Bounds from concavity in the spinless t–V model on a chain with four-rings and four sites per cell at n = 1/4

Spinless fermions move on an infinite one-dimensional lattice with sites A, B, C and D in each cell. Each cell's bonds, with the far end's cell offset in brackets, are of four types:
  α: A–B, C–D
  β: A–C
  γ: B–D
  δ: D–B(1)
Coordination numbers are 2 for A and C, and 3 for B and D.

  H = Σ_bonds [−t T_ij + V n_i n_j],

with T_ij = c†_i c_j + h.c. and n_i = c†_i c_i. Here t = 1 and V = 1. There are n = 1/4 fermions per site, or 1 per cell, and e is the ground-state energy per site. What do energy bounds at other values of V prove about w = ⟨∂H/∂V⟩ per site, in any ground state at V = 1?

Bounds on e and w are rounded outwards (lower ones down, upper ones up). Gaps come from the printed numbers.

Here w = 0.5⟨n_i n_j on α bonds⟩ + 0.25⟨n_i n_j on β bonds⟩ + 0.25⟨n_i n_j on γ bonds⟩ + 0.25⟨n_i n_j on δ bonds⟩, averaged over equivalent terms. The ground state at V = 1 is a trial state at any other V, so e(V) ≤ e(1) + (V − 1)w. A lower bound at a larger V therefore limits w from below, and one at a smaller V from above.

Lower bounds come from Anderson's argument. In a symmetry-averaged state equivalent terms have equal means, so one cell of H − μ Σ n_i has the same mean as any cluster operator h with the same total coefficient for each type of term. That mean is at least the lowest level of h over all particle numbers. The equivalent sites are A ~ C and B ~ D. The coefficients are optimized on the sites D0 A1 B1 C1 D1 B2, and then on A0 B0 C0 D0 A1 B1 C1 D1 A2 B2 C2 D2 B3, in 3 s a point. Sites are named by position, so B1 is site B of cell 1. Upper bounds are from matrix-product states of bond dimension up to 40. The gap between the two is given relative to the energy that the upper bound gains over uncorrelated sites, filled at random.

At V = 1, with sites numbered from 1 as listed, the coefficients on six sites, at μ = −0.67, round to
  h = −2(T_23 + T_45)/2 − T_24 − T_35 − (T_13 + T_56)/2 + 2(n_2 n_3 + n_4 n_5)/2 + n_2 n_4 + n_3 n_5 + (n_1 n_3 + n_5 n_6)/2 + 1.34(n_2 + n_4)/2 + 0.13(n_1 + n_6)/2 + 1.21(n_3 + n_5)/2.
With 0, 1, 2, … fermions the lowest levels are about 0.00, −1.452, −1.452, −1.31, 0.21, 2.73, 7.68. The proved minimum gives e ≥ [−1.4524 − 0.67]/4 = −0.5306.

At V = 2, the coefficients on six sites, at μ = −0.37, round to
  h = −2(T_23 + T_45)/2 − T_24 − T_35 − (T_13 + T_56)/2 + 4(n_2 n_3 + n_4 n_5)/2 + 2 n_2 n_4 + 2 n_3 n_5 + 2(n_1 n_3 + n_5 n_6)/2 + 0.74(n_2 + n_4)/2 − 0.03(n_1 + n_6)/2 + 0.77(n_3 + n_5)/2.
The levels are about 0.00, −1.699, −1.700, −1.58, 0.33, 4.45, 11.48. The proved minimum gives e ≥ [−1.6999 − 0.37]/4 ≥ −0.5175. A separate certificate, not shown, has less rounded coefficients, and its own minimum over all particle numbers gives −0.5174.

The table's other lower bounds, including all those on 13 sites, come from separate certificates that are not shown. Unless stated otherwise, what follows uses the better lower bound in each row.
V | lower bound, 6 sites | lower bound, 13 sites | upper bound | uncorrelated sites | gap
0 | −0.5503 | −0.5402 | – | – | –
0.25 | −0.5446 | −0.5348 | – | – | –
0.5 | −0.5394 | −0.5299 | −0.5285 | 0.0391 | 0.25%
0.75 | −0.5348 | −0.5255 | – | – | –
1 | −0.5306 | −0.5216 | −0.5203 | 0.0781 | 0.22%
1.5 | −0.5233 | −0.5149 | – | – | –
2 | −0.5174 | −0.5094 | −0.5082 | 0.1563 | 0.18%
3 | −0.5084 | −0.5010 | – | – | –
4 | −0.5019 | −0.4948 | – | – | –

The chords from V = 1 are:
  to 0: w ≤ (−0.5203 + 0.5402) ≤ 0.020
  to 0.25: w ≤ (−0.5203 + 0.5348)/0.75 ≤ 0.020
  to 0.5: w ≤ (−0.5203 + 0.5299)/0.5 ≤ 0.020
  to 0.75: w ≤ (−0.5203 + 0.5255)/0.25 ≤ 0.021
  to 1.5: w ≥ (−0.5149 + 0.5203)/0.5 ≥ 0.010
  to 2: w ≥ (−0.5094 + 0.5203) ≥ 0.010
  to 3: w ≥ (−0.5010 + 0.5203)/2 ≥ 0.009
  to 4: w ≥ (−0.4948 + 0.5203)/3 ≥ 0.008
So 0.010 ≤ w ≤ 0.020, from V = 2 and 0.5. The trial state has 0.015 (uncertified). With six sites the range is 0.006 to 0.030. The short chord to 0.75 is not the best, and over so small a step the gap 0.0013 amounts to 0.0052 in w.

At V = 0.5 the best chords go to 1 and 0: w ≥ (−0.5216 + 0.5285)/0.5 ≥ 0.013 and w ≤ (−0.5285 + 0.5402)/0.5 ≤ 0.024, against 0.018 in the trial state.
At V = 2 the best chords go to 3 and 1: w ≥ (−0.5010 + 0.5082) ≥ 0.007 and w ≤ (−0.5082 + 0.5216) ≤ 0.014, against 0.010 in the trial state.
These two ranges overlap, so they do not prove that w changes at all. Concavity also fills in the table: e(1.25) is at least the average of −0.5216 and −0.5149, so at least −0.5183, and at most −0.5203 + 0.25 × (0.020) ≤ −0.5153.